Linear HHeH³⁺ along a magnetic field of 4.7e7 T

Nuclei of charges 1, 2 and 1 are fixed on the z axis at −0.6, 0 and 0.6, at distances r₁, r₂ and r₃ from the electron. In atomic units the nonrelativistic electron has H = ½(p + A)² − 100 − 1/r₁ − 2/r₂ − 1/r₃, with A = 100(−y, x, 0), so B = 200, and the lowest Landau level is at 0. In the 3D continuum, enclose E, the lowest level with L_z = −2.

Bounds, including those on constants and percentages, are rounded outwards (lower ones down, upper ones up), as are the least and greatest depths. Gaps and percentages come from the printed numbers.

A share 0.075 of p²/2 holds the united charge's level n = 3 at −(8/9)/0.075, and lowers the Landau level by 300(1 − √0.925) ≈ 11.5, so E ≥ −23.4.

The Landau level n costs 200n. Let Vₙ(z) be the attraction's element between levels 0 and n. A unit charge at the origin has V₀ = 10·[(3 − 4ζ² + 4ζ⁴)g + 6ζ − 4ζ³]/8, with ζ = 10·|z| and g = √π exp(ζ²) erfc ζ. That peaks at (3/8)√(100π) ≤ 6.65, where (Vₙ/V₀)² = 1/12, 3/128 and 5/512 for n = 1, 2, 3, and falls as 1/|z| − 0.015/|z|³. On n ≥ 1, a computed matrix norm gives 1/r ≤ 0.53n√B, so the attraction uses at most 4·0.53/√200 ≤ 0.15 of those levels' cost. Completing the square on them puts E between the lowest levels of the 1D wells V₀ (of all the nuclei) and
  W = V₀ + Y/0.85,  Y = Σ Vₙχₙ over all n ≥ 1.
Freezing z gives χₙ = Vₙ/(200n), and Schur's test allows the smoothed χₙ = (200n + ½p_z²)⁻¹Vₙ. The table's Y is summed from unrounded Vₙ.
z | axial attraction | V₀ | V₁ | V₂ | frozen Y | smoothed Y
0 | ∞ | 16.5 | 3.91 | 2.0 | 0.092 | 0.075
0.3 | 11.1 | 9.81 | 0.588 | 0.083 | 0.0017 | 0.0021
0.6 | ∞ | 10.7 | 1.99 | 1.0 | 0.024 | 0.020
0.65 | 23.9 | 9.96 | 1.63 | 0.74 | 0.015 | 0.014
0.7 | 13.6 | 8.88 | 1.09 | 0.39 | 0.0064 | 0.0066
0.8 | 8.21 | 7.01 | 0.459 | 0.098 | 0.0011 | 0.0013
1 | 5.13 | 4.89 | 0.117 | 0.0099 | 6.9e-5 | 7.8e-5
1.6 | 2.70 | 2.68 | 0.0131 | 2.0e-4 | 8.6e-7 | 8.8e-7
4.6 | 0.877 | 0.876 | 3.74e-4 | 4.0e-7 | 7.0e-10 | 7.0e-10

The nodes of u″ = −q²u, q² = 2(depth + ε), count the levels below ε. Take ε = −11.4 with the frozen W's greatest depth in each step, and ε = −9.9 with V₀'s least. Start from u′(0) = 0, by symmetry, and carry q and u′/u unrounded.
z | greatest | q | final u′/u | least | q | final u′/u
0 to 0.05 | 16.7 | 3.26 | −0.535 | 15.6 | 3.38 | −0.575
0.05 to 0.08 | 15.7 | 2.93 | −0.806 | 14.6 | 3.07 | −0.873
0.08 to 0.11 | 14.7 | 2.57 | −1.03 | 13.6 | 2.72 | −1.13
0.11 to 0.15 | 13.7 | 2.14 | −1.27 | 12.4 | 2.24 | −1.39
0.15 to 0.19 | 12.5 | 1.48 | −1.43 | 11.4 | 1.73 | −1.60
0.19 to 0.25 | 11.5 | 0.447 | −1.57 | 10.3 | 0.894 | −1.82
0.25 to 0.33 | 10.4 | 1.41i | −1.62 | 9.59 | 0.787i | −2.07
0.33 to 0.5 | 10.1 | 1.61i | −1.62 | 9.43 | 0.970i | −2.94
0.5 to 0.6 | 10.8 | 1.10i | −1.79 | 10 | 0.447 | −4.20
0.6 to 0.79 | 10.8 | 1.10i | −2.35 | 7.16 | 2.34i | −12.8
Beyond 0.79 the depths 7.18 and 0 add a node if u′/u < −2.91 and −4.45. With 0 and 1 nodes in z > 0, −11.4 ≤ E ≤ −9.9.

With fine steps, and χ₁ to χ_N smoothed and used in the trial f(z)(|0⟩ + Σχₙ|n⟩):
N | lower | upper | gap/binding | seconds
0 | −10.744 | −10.717 | 0.25% | 0.6
1 | −10.7414 | −10.7336 | 0.073% | 0.6
3 | −10.7412 | −10.7357 | 0.051% | 0.5
10 | −10.7412 | −10.7359 | 0.049% | 0.6
40 | −10.7412 | −10.7359 | 0.049% | 0.6
Relative gaps use the electron's binding energy at the best upper bound, 10.7359, or about 292 eV. The adiabatic approximation, which keeps V₀ alone, has its level between −10.7175 and −10.7170. So the fine steps account for a gap of at most 0.0047%, and that approximation misses between 0.17% and 0.23% of the binding. The binding energy is overstated 2.2 times by the shared kinetic energy.

The adiabatic state has ⟨V₀⟩ ≈ 12.0 and √⟨z²⟩ ≈ 0.330 (uncertified), and rms distance from the axis √(6/200) ≈ 0.173.

At spacing R the nuclei repel with (9/2)/R:
R | E from | to | total from | to
0.15 | −14.945 | −14.927 | 15.055 | 15.073
0.3 | −13.301 | −13.291 | 1.699 | 1.709
0.45 | −11.856 | −11.849 | −1.856 | −1.849
0.6 | −10.742 | −10.735 | −3.242 | −3.235
0.9 | −9.318 | −9.312 | −4.318 | −4.312
1.2 | −8.575 | −8.570 | −4.825 | −4.820
2.4 | −7.625 | −7.620 | −5.750 | −5.745
These points don't bracket a minimum. A lone He⁺ with L_z = −2 has its lowest level between −6.779 and −6.775, below every total here.